Quantum Max Cut on a graph with 9 vertices and 17 edges, with weights

On 9 qubits, hᵢⱼ = (1 − SWAPᵢⱼ)/2 projects on a singlet. Bound the top eigenvalue λ of Σ w hᵢⱼ over the 17 edges:
w = 3 on 1–4, 3–8, 6–8, 7–9, 8–9
w = 2 on 3–9, 4–5, 5–6, 5–8, 6–7
w = 1 on 1–2, 2–3, 2–8, 3–4, 3–5, 5–7, 7–8

Bounds are rounded outwards (lower ones down, upper ones up). Percentages come from the printed bounds, and the share of λ that the matching achieves is rounded down.

Any state's score bounds λ from below. A maximum cut, {1,3,5,6,9} | {2,4,7,8}, misses 2–8, 3–5, 3–9, 5–6, 7–8, and scores 25/2 as a product state. Singlets on the matching 1–4, 3–8, 5–6, 7–9 leave 1/4 on the other edges, and score 11 + 21/4 = 16.25.

From above, a star of d edges has Σh ≤ (d+1)/2, so the positive parts of 2⟨h⟩ − 1 form a fractional matching. Its dual, yᵢ + yⱼ ≥ w with y = 2 on {4}, 3/2 on {3,6,7,8,9}, 1 on {1} and 1/2 on {5} (0 elsewhere), gives λ ≤ (32 + 11)/2 = 21.5.

Squares of Hermitian operators are nonnegative, and expand by h² = h and {hᵢⱼ, hᵢₖ} = (hᵢⱼ + hᵢₖ − hⱼₖ)/2.
  (4 − 2h₁₂ − 3h₁₄)² = 16 − 9h₁₂ − 12h₁₄ − 3h₂₄, weight 34
  (7 − 5h₁₄ − h₃₄ − 4h₄₅)² = 49 − 32.5h₁₄ − 8.5h₃₄ − 28h₄₅ − 2.5h₁₃ − 10h₁₅ − 2h₃₅, weight 16
  (6 − 3(h₅₆ + h₆₇) − 4h₆₈)² = 36 − 16.5(h₅₆ + h₆₇) − 20h₆₈ − 4.5h₅₇ − 6(h₅₈ + h₇₈), weight 16
  (9 − 3h₅₇ − 5(h₆₇ + h₇₉) − 2h₇₈)² = 81 − 27h₅₇ − 40(h₆₇ + h₇₉) − 19h₇₈ − 7.5(h₅₆ + h₅₉) − 3h₅₈ − 5(h₆₈ + h₈₉) − 12.5h₆₉, weight 9
  (8 − 5h₃₈ − 3(h₅₈ + h₈₉) − 4h₆₈)² = 64 − 30h₃₈ − 21(h₅₈ + h₈₉) − 26h₆₈ − 7.5(h₃₅ + h₃₉) − 10h₃₆ − 6(h₅₆ + h₆₉) − 4.5h₅₉, weight 14
  (10 − 4h₃₉ − 6h₇₉ − 5h₈₉)² = 100 − 42h₃₉ − 57h₇₉ − 50h₈₉ − 12h₃₇ − 10h₃₈ − 15h₇₈, weight 10
  (3 − 2(h₂₃ + h₂₈ + h₃₈))² = 9 − 6(h₂₃ + h₂₈ + h₃₈), weight 52
  (3 − 2(h₃₄ + h₃₅ + h₄₅))² = 9 − 6(h₃₄ + h₃₅ + h₄₅), weight 29
  (3 − 2(h₃₈ + h₃₉ + h₈₉))² = 9 − 6(h₃₈ + h₃₉ + h₈₉), weight 16
  (3 − 2(h₅₆ + h₅₈ + h₆₈))² = 9 − 6(h₅₆ + h₅₈ + h₆₈), weight 34
The weighted sum is ≥ 0, with constant 34×16 + 16×49 + 16×36 + 9×81 + 14×64 + 10×100 + 52×9 + 29×9 + 16×9 + 34×9 = 5708. Dropping non-edges, each coefficient of −h should reach 311w:
  1–2: 34×9 = 306, short by 5
  1–4: 34×12 + 16×32.5 = 928, short by 5
  2–3: 52×6 = 312
  2–8: 52×6 = 312
  3–4: 16×8.5 + 29×6 = 310, short by 1
  3–5: 16×2 + 14×7.5 + 29×6 = 311
  3–8: 14×30 + 10×10 + 52×6 + 16×6 = 928, short by 5
  3–9: 14×7.5 + 10×42 + 16×6 = 621, short by 1
  4–5: 16×28 + 29×6 = 622
  5–6: 16×16.5 + 9×7.5 + 14×6 + 34×6 = 619.5, short by 2.5
  5–7: 16×4.5 + 9×27 = 315
  5–8: 16×6 + 9×3 + 14×21 + 34×6 = 621, short by 1
  6–7: 16×16.5 + 9×40 = 624
  6–8: 16×20 + 9×5 + 14×26 + 34×6 = 933
  7–8: 16×6 + 9×19 + 10×15 = 417
  7–9: 9×40 + 10×57 = 930, short by 3
  8–9: 9×5 + 14×21 + 10×50 + 16×6 = 935
Since h ≤ 1, λ ≤ (5708 + 23.5)/311 < 18.4293.

Diagonalization certifies 17.11286 ≤ λ ≤ 17.11287. Measured from the lower end, the stars are 26% off and these squares 7.7%. At level k of a hierarchy, a semidefinite program finds the best sum of squares of degree-k polynomials in Paulis or swaps:
  Pauli level 1 (36 moments): λ ≤ 22.0966, 29% off
  swap level 1 (414 moments): λ ≤ 17.4602, 2.0% off
  Pauli level 2 (414 moments, 0.2 s): λ ≤ 17.2577, 0.85% off
  swap level 1 plus products of two edges (1494 moments, 3 s): λ ≤ 17.11287, <0.001% off

Uncertified ⟨h⟩ at swap level 1 (in brackets, the top eigenstate): 0.54 (0.32) on 1–2, 0.84 (0.96) on 1–4, 0.71 (0.63) on 2–3, 0.21 (0.24) on 2–8, 0.38 (0.27) on 3–4, 0.39 (0.67) on 3–5, 0.54 (0.49) on 3–8, 0.37 (0.33) on 3–9, 0.56 (0.37) on 4–5, 0.48 (0.45) on 5–6, 0.35 (0.35) on 5–7, 0.24 (0.17) on 5–8, 0.51 (0.51) on 6–7, 0.75 (0.80) on 6–8, 0.10 (0.08) on 7–8, 0.87 (0.88) on 7–9, 0.50 (0.51) on 8–9. The relaxation puts 12.214 on the 36 pairs within {1…9}, where a total spin ≥ 1/2 allows (9 − 1)(9 + 3)/8 = 12. That constraint alone gives 17.3852, closing 22% of the gap.

Total spin 9/2 scores 0. For each lower total spin S, the top eigenvalue, and its bound from swap level 1 with ⟨hS²⟩ = S(S+1)⟨h⟩ imposed:
  S = 7/2, irrep [8,1], dimension 9 − 1 = 8: 8.030; bound 8.030
  S = 5/2, irrep [7,2], dimension 36 − 9 = 27: 12.467; bound 12.691
  S = 3/2, irrep [6,3], dimension 84 − 36 = 48: 16.067; bound 16.190
  S = 1/2, irrep [5,4], dimension 126 − 84 = 42: 17.113; bound 17.374
Only S = 1/2 has a bound reaching λ.

By the printed squares alone, the matching achieves 16.25/18.4293 ≥ 88.1% of λ.